Quantum bond vibrations in an acyclic C₁₁H₁₃ skeleton

In a Su–Schrieffer–Heeger model without Coulomb terms, 11 π electrons in all, each of spin ½, move on 11 carbon atoms, bonded along 1–2–3–4–5–6–7, 2–11, 3–9–10, 5–8. The one-electron matrix h has −t on each of the 10 bonds, and each t is the coordinate of its own untruncated oscillator, with the potential (t − 1)²/κ and the quantum ω. In units of an unstrained bond's hopping, κ = 1 and ω = 0.2. Enclose the ground energy E, counted from the free oscillators' zero-point energy.

Bounds are rounded outwards (lower ones down, upper ones up), and both terms of a bond's energy are rounded so as to lower it. The tables' gaps come from the printed numbers.

At t = 1, det(x + h) = x(x¹⁰ − 10x⁸ + 33x⁶ − 42x⁴ + 19x² − 2). The occupied Hückel levels are −2.169, −1.748, −1.200, −0.806, −0.386, 0, the last singly, which give −12.618. A Lewis structure that doubles 2–11, 3–4, 5–8, 6–7, 9–10, at t = 2, gives E ≤ −5·3 = −15.

At any geometry the electrons' energy is at least −tr|X|, with X = h − μ, and tr|X| ≤ tr(A + XA⁻¹X)/2 for every matrix A > 0. That is quadratic in the t's, so H lies above a set of softened harmonic oscillators. For μ = 0 and a diagonal A, each atom adds −A/2. A bond gains −ct², with c the mean of 1/A on its two atoms, and its ground energy is −c/(1 − κc) + (ω/2)(√(1 − κc) − 1).
A = 2.4, as in McClelland's bound, gives E ≥ −11·1.2 − 10(0.7143 + 0.0237) = −20.58. Better, take A = 1.9 on the five atoms with one bond, 2.4 on the three atoms with two bonds and 2.9 on the three atoms with three bonds:
two bonds of type 1–2: c = 215/456, 1 − κc = 241/456, energy −0.8922 − 0.0274
three bonds of type 1–3: c = 240/551, 1 − κc = 311/551, energy −0.7718 − 0.0249
four bonds of type 2–3: c = 265/696, 1 − κc = 431/696, energy −0.6149 − 0.0214
one bond of type 3–3: c = 10/29, 1 − κc = 19/29, energy −0.5264 − 0.0191
So E ≥ −(5·1.9 + 3·2.4 + 3·2.9)/2 − 2·0.9196 − 3·0.7967 − 4·0.6363 − 1·0.5455 = −20.02.

From above, relaxing the bonds to t = 1 + κp, with p the bond order, moves the levels to −3.36, −2.76, −2.15, −1.63, −0.96, 0, at an elastic cost of 4.615. From the unrounded levels, that determinant gives E ≤ −17.112, and mixing in states with one phonon and one electron–hole pair gives E ≤ −17.180 (20 ms). The tables give upper minus lower bound relative to the upper bound's gain over Hückel, here 4.562. The choice A = |X|, with μ at the Fermi level, makes the inequality exact at one geometry, but here μ lies on the half-filled level, so |X| is singular. The first two rows are worked above, and the last bound is a separate certificate with a full matrix A.
A | E ≥ | gap
a number | −20.58 | 75%
by number of bonds | −20.02 | 62%
optimized (20 ms) | −17.807 | 14%

The optimized A leaves frequencies of 0.12, 0.53, 0.58, 0.63, 0.65, 0.68, 0.73, 0.77, 0.79, 0.80 times ω. Against the determinant it loses 0.695, 46% of that in the potential's minimum and 54% in zero-point energy, while the phonon admixture gains 0.068. Uncertified:
bonds | relaxed t | mean t in the lower bound
1–2, 2–11 | 1.68 | 1.66
2–3 | 1.29 | 1.29
3–4 | 1.85 | 1.81
3–9 | 1.33 | 1.34
4–5 | 1.35 | 1.36
5–6 | 1.30 | 1.31
5–8 | 1.89 | 1.85
6–7 | 1.95 | 1.94
9–10 | 1.94 | 1.92

one change | range of relaxed t | E ≥, optimized A | E ≤ | gap
ω = 0.03 | as above | −17.484 | −17.123 | 8.0%
ω = 0.3 | as above | −17.990 | −17.210 | 17%
ω = 0.5 | as above | −18.344 | −17.265 | 23%
ω = 1 | as above | −19.167 | −17.379 | 38%
κ = 0.1 | 1.04 to 1.09 | −13.180 | −13.065 | 26%
κ = 0.2 | 1.07 to 1.18 | −13.701 | −13.515 | 21%
κ = 0.3 | 1.10 to 1.28 | −14.216 | −13.966 | 19%
κ = 1.2 | 1.33 to 2.15 | −18.840 | −18.113 | 13%
κ = 1.5 | 1.38 to 2.44 | −20.398 | −19.525 | 13%